Lower bounds from smaller clusters, for charges (+2, −2, −1, +2) of masses (5, 5, 2, 1)

Four point charges move in continuous three-dimensional space, with H = Σ pᵢ²/2mᵢ + Σᵢ<ⱼ qᵢqⱼ/rᵢⱼ and ħ = 1. Particles 1 to 4 have charges +2, −2, −1, +2 and masses 5, 5, 2, 1. E is the bottom of the spectrum, at zero total momentum. Labels such as 12 name groups of particles. Bound E by splitting H.

Bounds are rounded outwards (lower ones down, upper ones up). Gaps, and percentages of them, come from the printed numbers.

If H is split into pieces, E is at least the sum of their ground energies. An attraction −g/r with kinetic energy νk²/2, where the momentum k is conjugate to the separation, has the ground energy −g²/(2ν). An isolated pair has ν = 1/mᵢ + 1/mⱼ:
attracting pairs | g | ν | energy alone
12 | 4 | 0.4 | −20
13 | 2 | 0.7 | −20/7
24 | 4 | 1.2 | −20/3
34 | 2 | 1.5 | −4/3

Drop the repulsions (14, 23) and divide each particle's kinetic energy equally among its attractions. Rounded down, the pairs get ν₁₂ = 0.2; ν₁₃ = 0.35; ν₂₄ = 0.6; ν₃₄ = 0.75, so E ≥ −½[16/0.2 + 4/0.35 + 16/0.6 + 4/0.75] ≥ −61.715. Better, particle 1 gives all to 12; 2 gives all to 12; 3 gives 0.75 to 13 and 0.25 to 34; 4 gives 0.75 to 24 and 0.25 to 34. Then ν₁₂ = 0.4; ν₁₃ = ν₃₄ = 0.375; ν₂₄ = 0.75, and E ≥ −½[16/0.4 + 2 × 4/0.375 + 16/0.75] ≥ −41.334.

At zero total momentum p₁ can be eliminated, and any combination Σcₙpₙ with cⱼ − cᵢ = 1 (and c₁ = 0) is conjugate to the separation of i and j. A semidefinite program picks
k₁₂ = p₂ + 0.45p₃ + 0.617p₄, ν₁₂ = 0.392
k₁₃ = 0.079p₂ + p₃ + 0.233p₄, ν₁₃ = 0.469
k₂₄ = −0.063p₂ + 0.144p₃ + 0.937p₄, ν₂₄ = 0.97
k₃₄ = 0.018p₂ − 0.466p₃ + 0.534p₄, ν₃₄ = 0.601
To three decimals, Σνk² is 0.399p₂² + 0.699p₃² + 1.198p₄² + 0.399p₂·p₃ + 0.398p₂·p₄ + 0.399p₃·p₄, and twice the kinetic energy is 0.4p₂² + 0.7p₃² + 1.2p₄² + 0.4p₂·p₃ + 0.4p₂·p₄ + 0.4p₃·p₄. Unrounded, the latter minus the former is positive semidefinite. So E ≥ −½[16/0.392 + 4/0.469 + 16/0.97 + 4/0.601] ≥ −36.248.

A triple can also keep part of a repulsion. Each takes a positive part of the kinetic form, which fixes its three ν (rounded here, with their shares of the isolated values; the rest of each is spent in triples that lack that pair). Its energy is at least inf (hφ)/φ for its Hamiltonian h and any φ > 0 (Barta). Here log φ is a polynomial of 255 terms in compactified distances, and Bernstein expansions verify the infimum. With optimized shares:
123: potential −1.24/r₁₂ − 1.86/r₁₃ + 1.88/r₂₃, with ν₁₂ = 0.1241 (31%), ν₁₃ = 0.2792 (40%), ν₂₃ = 0.0651 (9.3%). Its pair 12 alone would have −6.195, and the triple is above −6.2560.
124: potential −2.76/r₁₂ − 3.88/r₂₄ + 3.84/r₁₄, with ν₁₂ = 0.2759 (69%), ν₂₄ = 0.5455 (45%), ν₁₄ = 0.3233 (27%). Its pair 12 alone would have −13.81, and the triple is above −13.9338.
134: potential −0.14/r₁₃ − 0.86/r₃₄ + 0.16/r₁₄, with ν₁₃ = 0.1334 (19%), ν₃₄ = 0.6360 (42%), ν₁₄ = 0.2106 (18%). Its pair 34 alone would have −0.5814, and the triple is above −0.5851.
234: potential −0.12/r₂₄ − 1.14/r₃₄ + 0.12/r₂₃, with ν₂₄ = 0.3888 (32%), ν₃₄ = 0.8479 (57%), ν₂₃ = 0.0890 (13%). Its pair 34 alone would have −0.7664, and the triple is above −0.7688.
So E ≥ −6.2560 − 13.9338 − 0.5851 − 0.7688 ≥ −21.544.

From above, the separately calculated fragments 12 + 34 give E ≤ −21.333, which 200 correlated Gaussians don't improve. Relative to that energy:
pieces | E ≥ | gap | seconds
pairs, equal shares | −61.715 | 189% | –
pairs, tuned shares | −41.334 | 94% | –
pairs, mixed momenta | −36.248 | 70% | 0.02
triples | −21.544 | 0.99% | 83
Thus −21.544 ≤ E ≤ −21.333, from the row for triples. Triples close 99% of the gap that pairs leave.

The rest is uncertified. The triples' own trial energies add up to −21.350, so up to about 92% of their gap comes from bounding them, and the rest from the splitting. With the repulsions dropped, the best triples would give about −35.7. The last column is the loss, relative to |E|, of the best splitting without that triple and its copies.
triple | loss without it
123 | 12%
124 | 31%
134 | under 0.5%
234 | under 0.5%